Delsarte–Yudin bounds for 95 particles on the sphere S² with the softened repulsion 1/(r² + 0.15)³

N = 95 classical particles lie on the unit sphere in ℝ³, and r is the chord between two. The energy E sums 1/(r² + 0.15)³ over all 4465 pairs, and E₀ is its minimum.

Bounds are rounded outwards (lower ones down, upper ones up). Gaps come from the printed bounds, and shares of the gap are rounded so that they add up.

With t = x·y = 1 − r²/2, a pair has f(t) = 1/(2.15 − 2t)³. The zonal polynomials of S² are P₁ = t, P₂ = (3t² − 1)/2, P₃ = (5t³ − 3t)/2, P₄ = (35t⁴ − 30t² + 3)/8, P₅ = (63t⁵ − 70t³ + 15t)/8, P₆ = (231t⁶ − 315t⁴ + 105t² − 5)/16, P₇ = (429t⁷ − 693t⁵ + 315t³ − 35t)/16, … By the addition theorem, each structure factor S_k = 1 + (2/95) Σ_pairs P_k(t) is a sum of squares. For h = Σ c_k P_k,
E = 4512.5 c₀ − 47.5 h(1) + Σ_pairs (f − h) + 47.5 Σ_(k≥1) c_k S_k,
so E₀ ≥ 4512.5 c₀ − 47.5 h(1) if h ≤ f and c₁, c₂, … ≥ 0.

Where should h touch f? The uniform moments are ⟨t^j⟩ = 0, 1/3, 0, 1/5, 0, 1/7, 0, 1/9, 0, … If S₁ to S_m vanished, a particle's 94 partners would have Σ t^j = 95⟨t^j⟩ − 1 = −1, 92/3, −1, 18, −1, 88/7, −1, 86/9, −1, … up to j = m. Rule m, the Gauss or Radau quadrature for these sums, puts w partners at each root t of a polynomial. As f's derivatives are nonnegative, its Hermite interpolant there is an h ≤ f. Each has c_k ≥ 0, and proves E₀ ≥ 47.5 Σ w f. The last column is the rule's own 1 + Σ w P_(m+1)(t), which no real configuration can make negative. The table skips some m, and its entries are calculated from the unrounded t and w.
m | polynomial | t (w) | f(t) | lower bound | S_(m+1)
1 | 94t + 1 | −0.011 (94) | 0.09769 | 436 | −46
2 | (t + 1)(279t − 89) | −1 (23.49), 0.319 (70.51) | 0.01399, 0.2893 | 984 | −51
3 | 273t² + 6t − 89 | −0.582 (46.97), 0.560 (47.03) | 0.02747, 0.9156 | 2106 | −35
4 | (t + 1)(445t² − 166t − 89) | −1 (10.43), −0.298 (48.13), 0.671 (35.43) | 0.01399, 0.04829, 1.897 | 3309 | −37
7 | 553t⁴ + 28t³ − 462t² − 12t + 45 | −0.863 (16.3), −0.349 (30.57), 0.323 (30.59), 0.839 (16.53) | 0.01717, 0.04332, 0.2934, 9.453 | 7926 | −25
12 | degree 7 | −1 (1.9), −0.857 (11.12), −0.548 (17.71), −0.136 (20.8), 0.299 (19.8), 0.671 (14.97), 0.911 (7.7) | 0.01399, 0.01733, 0.02923, 0.07041, 0.2672, 1.890, 28.54 | 12133 | −18
16 | degree 9 | −1 (1.09), −0.917 (6.55), …, 0.496 (13.61), 0.750 (10.32), 0.924 (6.04) | 0.01399, 0.01582, …, 0.6442, 3.643, 35.96 | 12737.3 | −4.5
17 | degree 9 | −0.974 (3.18), −0.863 (7.26), …, 0.505 (13.19), 0.752 (10.13), 0.924 (6) | 0.01453, 0.01716, …, 0.6737, 3.722, 36.13 | 12745.2 | 6.9
At m = 18, the rule has a root outside (−1, 1). Rule 17 has S₁₉ = 18, S₂₀ = −6.8, S₂₁ = −5.4, S₂₂ = 2.4, S₂₃ = −1.9.

For an explicit h of degree 7, round the nodes to −0.9, −0.9, −0.3, −0.3, 0.3, 0.3, 0.8, 0.8 (doubled where h is tangent). Calculated unrounded and shown to 4 decimals, f's divided differences are
order 0: 0.0162, 0.0162, 0.0481, 0.0481, 0.2685, 0.2685, 6.0105, 6.0105
order 1: 0.0246, 0.0531, 0.1049, 0.3674, 1.0395, 11.484, 65.5693
order 2: 0.0474, 0.0864, 0.4375, 1.1201, 20.8889, 108.1707
order 3: 0.0649, 0.2926, 1.1377, 17.9716, 174.5635
order 4: 0.1898, 0.7042, 15.3036, 142.3562
order 5: 0.4287, 8.5879, 115.5024
order 6: 4.7995, 62.8909
order 7: 34.1714
h = 0.0162 + 0.0246(t + 0.9) + 0.0474(t + 0.9)² + 0.0649(t + 0.9)²(t + 0.3) + 0.1898(t + 0.9)²(t + 0.3)² + 0.4287(t + 0.9)²(t + 0.3)²(t − 0.3) + 4.7995(t + 0.9)²(t + 0.3)²(t − 0.3)² + 34.1714(t + 0.9)²(t + 0.3)²(t − 0.3)²(t − 0.8)
= −0.0508 + 0.1641t + 4.1843t² + 3.6573t³ − 24.1802t⁴ − 18.611t⁵ + 38.9709t⁶ + 34.1714t⁷
= 2.0752 + 5.7728 P₁ + 7.5298 P₂ + 7.6883 P₃ + 6.6199 P₄ + 4.6462 P₅ + 2.6993 P₆ + 1.2745 P₇.
Here f − h = (t + 0.9)²(t + 0.3)²(t − 0.3)²(t − 0.8)² f⁽⁸⁾(ξ)/40320 ≥ 0, h(1) = 38.306 and E₀ ≥ 7544.

Rule 17 violates S₂₀ ≥ 0. Linear programs go further, with h ≤ f proved in interval arithmetic.
degree | k > 17 held at S_k ≈ 0 | nearest shells t (w) with w ≥ 0.01, uncertified | lower bound | next S_k ≤ −0.002 (k ≤ 44) | seconds
20 | 20 | 0.506 (13.14), 0.753 (10.12), 0.924 (6) | 12745.8 | S₂₁ = −12 | 0.2
21 | 20, 21 | 0.508 (12.94), 0.753 (10.07), 0.924 (5.99) | 12747.2 | S₂₂ = −11 | 0.2
22 | 20, 21, 22 | 0.514 (12.48), 0.754 (9.98), 0.924 (5.98) | 12749.0 | S₂₃ = −11 | 0.2
23 | 20, 21, 22, 23 | 0.526 (11.15), 0.755 (9.84), 0.924 (5.97) | 12751.3 | S₂₄ = −10 | 0.2
44 | 20, 21, 22, 23, 24, 25, 26, 27, 28, 29, 33, 34, 35, 39, 40, 41, 42, 43, 44 | 0.712 (5.41), 0.778 (5.49), 0.924 (5.87) | 12762.5 | – | 0.7

The best of 1000 numerical descents has, numerically, the point group C2, 48 kinds of site and the Delaunay coordinations 5 (×12), 6 (×83), with t from −1 to 0.935. Its verified energy gives 12762.5 ≤ E₀ ≤ 12817.9. Random positions average 24773, so the correlation energy (the amount that the upper bound saves) is 11955. Relative to the correlation energy, the gap is 104% at degree 1, 99% at 2, 90% at 3, 80% at 4, 41% at 7, 5.7% at 12, 0.67% at 16, 0.61% at 17, 0.60% at 20, 0.59% at 21, 0.58% at 22, 0.56% at 23 and 0.46% at 44.

Of the remaining gap of 55.4, Σ (f − h) supplies 35.0% (all shares are uncertified, and from unrounded values). Here the trial's pairs are assigned to the relaxed optimum's nearest shell in t, for the first 7 of 19:
r | partners, relaxed | partners, trial | share of gap
0.389 | 5.87 | 5.87 | 31.5%
0.666 | 5.49 | 5.56 | 2.6%
0.759 | 5.41 | 5.6 | 0.3%
0.986 | 8.95 | 7.47 | 0.1%
1.057 | 3.09 | 4.02 | under 0.1%
1.123 | 2.68 | 3.92 | under 0.1%
1.272 | 10.0 | 7.39 | under 0.1%
The S_k supply 65.0%, with 29.2% from those that the next table leaves out. Forbidding P_k at degree 44 adds the last column to the relative gap. A 0 means zero within the solvers' tolerance.
k | c_k | relaxed S_k | trial S_k | share of gap | loss
1 | 13.3 | 0 | 3.5×10⁻⁹ | under 0.1% | 106%
2 | 19.2 | 0 | 6.4×10⁻⁵ | 0.1% | 101%
13 | 2.29 | 0 | 0.041 | 8.1% | 4.3%
15 | 0.653 | 0 | 0.023 | 1.3% | 1.1%
16 | 0.266 | 0 | 0.34 | 7.9% | 0.23%
17 | 0.0679 | 0 | 2.9 | 17.0% | 0.0056%
18 | 0 | 15 | 9.1 | 0% | 0
19 | 0 | 0.54 | 1.4 | 0% | 0
20 | 0.0348 | 0 | 0.47 | 1.4% | 0.067%

No slack term can exceed the gap, so a ground state has every r ≥ 0.13 (by interval bounds on the last f − h; the trial's least is 0.360) and S₁ ≤ 55.4/(47.5c₁) ≤ 0.088, or |Σx| ≤ 2.9.